Relaxation rate of a birth–death process with stimulated and spontaneous emission

A count n = 0, 1, 2, … rises by one at rate b(n) = 0.2n(n − 1) + 6(n + 1) (pairwise autocatalysis + stimulated and spontaneous emission) and falls by one at rate d(n) = 2n(n + 2) + 2 min(n, 2) (recombination with an excess partner + service). Bound the generator's gap Δ, with no cut-off on n.

Bounds are rounded outwards (lower ones down, upper ones up), and the constant B in Hardy's inequality is rounded up. Percentages come from the printed bounds.

For any observable f, the differences f(n+1) − f(n) decay under a tridiagonal matrix whose row n is −d(n), a(n) = b(n) + d(n+1), −b(n+1). Constants drop out, so its lowest level is Δ. A positive trial vector with successive ratios v(n) gives Chen's Barta-type bound Δ ≥ inf κ(n), κ = a(n) − d(n)/v(n−1) − b(n+1)v(n).
With v = 1, κ = 3.6n for n ≥ 2, and runs 2, 5.6, 7.2, 10.8, 14.4, 18, …. Its least value is at n = 0, so Δ ≥ 2.

From π(n+1)/π(n) = b(n)/d(n+1), the equilibrium π runs 0.38, 0.28, 0.17, 0.092, 0.045, 0.020, 0.0078, 0.0029, …, with median 1. Hardy's inequality gives Δ ≥ 1/(4B), where B is the largest product of a tail's probability and the resistance Σ1/(πb) between it and the median. From the unrounded π, the largest on each side are 1/b(0) = 1/6 for n = 0 and 0.168 × 0.613 for n ≥ 3. So Δ ≥ 1/(4 × 0.167) ≥ 1.49.

To force κ ≥ x, take p(n) = b(n+1)v(n) from the pivots p(n) = a(n) − x − b(n)d(n)/p(n−1):
n | b | d | a | p at x = 6.2, rounded down | at 6.3, up
0 | 6 | 0 | 14 | 7.8 | 7.7
1 | 12 | 8 | 32 | 13.49 | 13.24
2 | 18.4 | 20 | 52.4 | 18.92 | 18.31
3 | 25.2 | 34 | 77.2 | 25.71 | 24.11
4 | 32.4 | 52 | 106.4 | 34.66 | 30.23
5 | 40 | 74 | 140 | 48.39 | 35.79
6 | 48 | 100 | 178 | – | 37.59
7 | 56.4 | 130 | 220.4 | – | 19.05
8 | 65.2 | 164 | 267.2 | – | −300.4
As p(5) ≥ b(6), continue with v = 1. Then κ(6 + j) − 6.2 ≥ 3.6j + 15.4 ≥ 0, so Δ ≥ 6.2. The pivot −300.4 shows that a finite block has a level at or below 6.3, so Δ ≤ 6.3.

The same two tests, with x optimized:
pivots kept | tail v | Δ ≥ | Δ ≤ | width over the best upper bound | seconds
2 | 1 | 3.99 | 9.70 | 91% | 0.03
4 | 1 | 5.66 | 7.06 | 22% | 0.03
6 | 1 | 6.205 | 6.43 | 3.6% | 0.03
7 | 1 | 6.258 | 6.338 | 1.3% | 0.02
9 | 1 | 6.2804 | 6.2888 | 0.13% | 0.02
11 | 1 | 6.28227 | 6.28297 | 0.011% | 0.02
13 | 1 | 6.28240 | 6.28246 | <0.001% | 0.02

So 6.28240 ≤ Δ ≤ 6.28246, a width of under 0.001% of the upper bound. Hardy reaches 24% of that bound, and v = 1 reaches 32%. The test function n has ⟨b⟩/Var n ≈ 14.0/1.95, about 1.14 times that bound (uncertified).